A particle in a floor plan of 15 rectangles

· · · · A ·
· · · · B ·
· · C D E F
G H I J K ·
L M · N O ·

The columns are 3, 3, 2, 4, 1 and 1 wide, and the rows, from the top, 1, 2, 4, 2 and 2 high. Bound the lowest eigenvalue λ of the continuum −∇² in the lettered region, with ψ = 0 on its walls. Which shared edges matter most to the lower bound?

Bounds are rounded outwards (lower ones down, upper ones up). Gaps and losses come from the printed bounds.

Enlarging the region lowers λ, so the enclosing 14×11 box gives λ ≥ π²(1/196 + 1/121) ≥ 0.1319. Rounding it into a disc of the same area 83 also lowers it (Faber–Krahn), so λ ≥ 2.4048²π/83 ≥ 0.2188. Along a wall-to-wall chord of length ℓ, the kinetic energy is at least π²/ℓ² per unit probability. Summed over the axis-parallel chords through a point, 1/ℓ² is 1/169 + 1/121 = 290/20449 in K; 1/169 + 1/64 = 233/10816 in J; 1/121 + 1/64 = 185/7744 in E; 1/64 + 1/64 = 1/32 in D; 1/169 + 1/36 = 205/6084 in I; 1/64 + 1/36 = 25/576 in C; and no less in A, B, F, G, H, L, M, N and O. So λ ≥ 290π²/20449 ≥ 0.1399.

The inscribed 7×6 rectangle CDEIJK gives λ ≤ 85π²/1764 ≤ 0.4756. A better trial state mixes the normalized ground states of three rectangles, each extended by zero: u₁ on CDEIJK (7×6, level 0.4756), u₂ on DEJKNO (5×8, level 0.5490) and u₃ on CDEF (8×4, level 0.7711). Where they overlap, (∫uᵢuⱼ, ∫∇uᵢ·∇uⱼ) is (0.765, 0.273) for u₁u₂; (0.787, 0.338) for u₁u₃; (0.540, 0.167) for u₂u₃. These are rounded to the safe side, and ψ = 10u₁ + 6u₂ + u₃ has ∫ψ² ≥ 251.02 and ∫|∇ψ|² ≤ 109.6191, so λ ≤ 0.4367.

Hersch's method gives each shared edge its own number p, and adds p∫ψ² over that edge to the energy on one side and −p∫ψ² on the other, which changes nothing in total. Each rectangle then separates into intervals with these Robin coefficients at their ends (∞ at walls), and λ is at least the lowest rectangle's level. The table gives each interval's two coefficients and its ground state, with rounded constants and coordinates measured within the rectangle, and adds up the exact levels, each rounded down.

rectangle | x ends: ground state | y ends: ground state | level ≥
A | (∞, ∞): sin(πx) | (−3.09, ∞): sinh(3.08(1−y)) | 9.869 − 9.468 = 0.401
B | (∞, ∞): sin(πx) | (−3.08, 3.09): sinh(3.08(2−y) + 3.2) | 9.869 − 9.487 = 0.382
C | (∞, −0.35): sin(0.460x) | (−0.01, ∞): sin(0.386(4−y)) | 0.211 + 0.149 = 0.360
D | (0.35, 0.47): cos(0.398x − 0.72) | (0.09, ∞): sin(0.443(4−y)) | 0.158 + 0.196 = 0.354
E | (−0.47, 1.08): sin(0.292(1−x) + 0.26) | (0.41, 3.08): sin(0.518(4−y) + 0.17) | 0.085 + 0.268 = 0.353
F | (−1.08, ∞): sinh(0.494(1−x)) | (∞, ∞): sin(πy/4) | −0.244 + 0.616 = 0.372
G | (∞, −0.14): sin(0.415x) | (−0.37, ∞): sin(0.430(2−y)) | 0.172 + 0.185 = 0.357
H | (0.14, −0.87): cosh(0.877x + 0.16) | (0.66, ∞): sin(1.06(2−y)) | −0.769 + 1.130 = 0.361
I | (0.87, −0.55): sinh(0.515x + 0.68) | (∞, 0.01): sin(0.792y) | −0.266 + 0.626 = 0.360
J | (0.55, 0.8): sin(0.474(4−x) + 0.53) | (0.53, −0.09): cos(0.363y − 0.97) | 0.224 + 0.132 = 0.356
K | (−0.8, ∞): sin(0.759(1−x)) | (0.23, −0.41): cosh(0.456y + 0.56) | 0.576 − 0.208 = 0.368
L | (∞, −0.77): sinh(0.753x) | (∞, 0.37): sin(0.968y) | −0.568 + 0.936 = 0.368
M | (0.77, ∞): sin(0.783(3−x)) | (∞, −0.66): sinh(0.506y) | 0.612 − 0.256 = 0.356
N | (∞, 1): sin(0.643x) | (∞, −0.53): sinh(0.213y) | 0.412 − 0.046 = 0.366
O | (−1, ∞): (1−x) | (∞, −0.23): sin(0.603y) | 0.363

Hence λ ≥ 0.353, set by E. Subdividing tightens this. Each row below uses the optimal p on its grid for the lower bound, and Rayleigh–Ritz with piecewise biquadratic functions for the upper one. Graded parts grow as 1:3:5:… from both ends.

parts per side | numbers p | functions | lower | upper | gap/upper | time
1 | 18 | 37 | 0.356 | 0.380 | 6.3% | 10 ms
2 equal | 96 | 193 | 0.362 | 0.376 | 3.7% | 30 ms
4 equal | 432 | 865 | 0.3675 | 0.3737 | 1.7% | 60 ms
8 equal | 1824 | 3649 | 0.3702 | 0.3731 | 0.78% | 0.3 s
8 graded | 1824 | 3649 | 0.3715 | 0.3728 | 0.35% | 0.2 s
16 graded | 7488 | 14977 | 0.37236 | 0.37274 | 0.10% | 1.1 s

The certificate's 0.353 closes 87% of the gap between Faber–Krahn's 0.2188 and the upper bound 0.37274.

The undivided rectangles give 0.3564 with optimal p. Here one edge at a time is held at p = 0, a plain Neumann cut, and the others are re-optimized.

edge | size of its best p | λ ≥ | loss
J–N | 0.54 | 0.2848 | 0.0716
E–F | 1.09 | 0.3017 | 0.0547
D–E | 0.47 | 0.3037 | 0.0527
J–K | 0.81 | 0.3115 | 0.0449
C–D | 0.35 | 0.3142 | 0.0422
I–J | 0.55 | 0.3187 | 0.0377
D–J | 0.09 | 0.3380 | 0.0184
N–O | 1.00 | 0.3431 | 0.0133
B–E | 3.08 | 0.3477 | 0.0087
H–I | 0.87 | 0.3506 | 0.0058
E–K | 0.41 | 0.3533 | 0.0031
H–M | 0.66 | 0.3550 | 0.0014
L–M | 0.78 | 0.3562 | 0.0002
K–O | 0.23 | 0.3563 | 0.0001

No other edge costs more than the last row. The largest p, 3.10 at A–B, isn't the most needed: its two rectangles hold <0.1% of the best trial state, and those of J–N hold 33%.